A particle in an undecomino with two partitions

· A B ·
C D E ·
F G H I
· J K ·

A to K are unit squares. Walls of zero thickness stand between C and F and between D and E. Bound the lowest eigenvalue λ of the continuum −∇² in the lettered region, with ψ = 0 on its walls. Is the five-point finite-difference eigenvalue a bound here?

Bounds are rounded outwards (lower ones down, upper ones up). Gaps and percentages come from the printed bounds.

Enlarging the region lowers λ, so the enclosing 4×4 box gives λ ≥ π²(1/16 + 1/16) ≥ 1.233. Rounding it into a disc of the same area 11 also lowers it (Faber–Krahn), so λ ≥ 2.4048²π/11 ≥ 1.651. Along a wall-to-wall chord of length ℓ, the kinetic energy is at least π²/ℓ² per unit probability. Summed over the axis-parallel chords through a point, 1/ℓ² is 1/16 + 1/16 = 1/8 in G and H; 1/16 + 1/4 = 5/16 in A, B, D, J and K; 1/16 + 1 = 17/16 in E, F and I; 1/4 + 1 = 5/4 in C. So λ ≥ π²/8 ≥ 1.233.

The inscribed 2×2 rectangle GHJK gives λ ≤ π²/2 ≤ 4.935. A better trial state mixes the normalized ground states of four rectangles, each extended by zero: u₁ on GHJK (2×2, level 4.935), u₂ on ADGJ (1×4, level 10.49), u₃ on BEHK (1×4, level 10.49) and u₄ on FGHI (4×1, level 10.49). Where they overlap, (∫uᵢuⱼ, ∫∇uᵢ·∇uⱼ) is (0.360, 1.12) for u₁u₂ and u₁u₃; (0.509, 1.58) for u₁u₄; (0.335, 0.415) for u₂u₄ and u₃u₄. These are rounded to the safe side, and ψ = 10u₁ + u₂ + u₃ + 2u₄ has ∫ψ² ≥ 143.44 and ∫|∇ψ|² ≤ 667.76, so λ ≤ 4.656.

Hersch's method gives each shared edge its own number p, and adds p∫ψ² over that edge to the energy on one side and −p∫ψ² on the other, which changes nothing in total. Each square then separates into intervals with these Robin coefficients at their ends (∞ at walls), and λ is at least the lowest square's level. The table gives each interval's two coefficients and its ground state, with rounded constants and coordinates measured within the square, and adds up the exact levels, each rounded down.

square | x ends: ground state | y ends: ground state | level ≥
A | (∞, 0.9): sin(1.99x) | (−1.2, ∞): sinh(0.790(1−y)) | 3.97 − 0.63 = 3.34
B | (−0.9, ∞): sin(0.542(1−x)) | (0.3, ∞): sin(1.74(1−y)) | 0.29 + 3.03 = 3.32
C | (∞, −2.6): sinh(2.57x) | (∞, ∞): sin(πy) | −6.61 + 9.86 = 3.25
D | (2.6, ∞): sin(2.40(1−x)) | (−1.5, 1.2): cosh(1.52(1−y) + 1.1) | 5.74 − 2.31 = 3.43
E | (∞, ∞): sin(πx) | (−2.5, −0.3): cosh(2.54(1−y) − 0.12) | 9.86 − 6.46 = 3.40
F | (∞, −2.6): sinh(2.57x) | (∞, ∞): sin(πy) | −6.61 + 9.86 = 3.25
G | (2.6, 0.1): sin(1.22x + 0.44) | (0.8, 1.5): cos(1.36y − 0.53) | 1.47 + 1.85 = 3.32
H | (−0.1, 2.6): sin(1.08(1−x) + 0.39) | (0.6, 2.5): sin(1.44(1−y) + 0.52) | 1.17 + 2.07 = 3.24
I | (−2.6, ∞): sinh(2.57(1−x)) | (∞, ∞): sin(πy) | −6.61 + 9.86 = 3.25
J | (∞, 0.1): sin(1.63x) | (∞, −0.8): sin(0.759y) | 2.66 + 0.57 = 3.23
K | (−0.1, ∞): sin(1.50(1−x)) | (∞, −0.6): sin(1.05y) | 2.26 + 1.10 = 3.36

Hence λ ≥ 3.23, set by J. Subdividing tightens this. Each row below uses the optimal p on its grid for the lower bound, and Rayleigh–Ritz with piecewise biquadratic functions for the upper one. Graded parts grow as 1:3:5:… from both ends.

parts per side | numbers p | functions | lower | upper | gap/upper | time
1 | 12 | 24 | 3.31 | 3.96 | 16% | 6 ms
2 equal | 68 | 136 | 3.41 | 3.88 | 12% | 20 ms
4 equal | 312 | 624 | 3.57 | 3.83 | 6.8% | 30 ms
8 equal | 1328 | 2656 | 3.67 | 3.80 | 3.4% | 0.1 s
8 graded | 1328 | 2656 | 3.726 | 3.781 | 1.5% | 0.1 s
16 graded | 5472 | 10944 | 3.759 | 3.777 | 0.48% | 0.9 s

The certificate's 3.23 closes 74% of the gap between Faber–Krahn's 1.651 and the upper bound 3.777.

On a box, the five-point Laplacian always underestimates λ. On this region it gives, in floating point:

spacing | inner points | eigenvalue | verdict
1/2 | 24 | 4.167 | too high
1/3 | 69 | 4.091 | too high
1/4 | 136 | 4.026 | too high
1/6 | 336 | 3.949 | too high
1/8 | 624 | 3.906 | too high
1/12 | 1464 | 3.862 | too high
1/16 | 2656 | 3.840 | too high
1/24 | 6096 | 3.818 | too high

So it is not a lower bound here.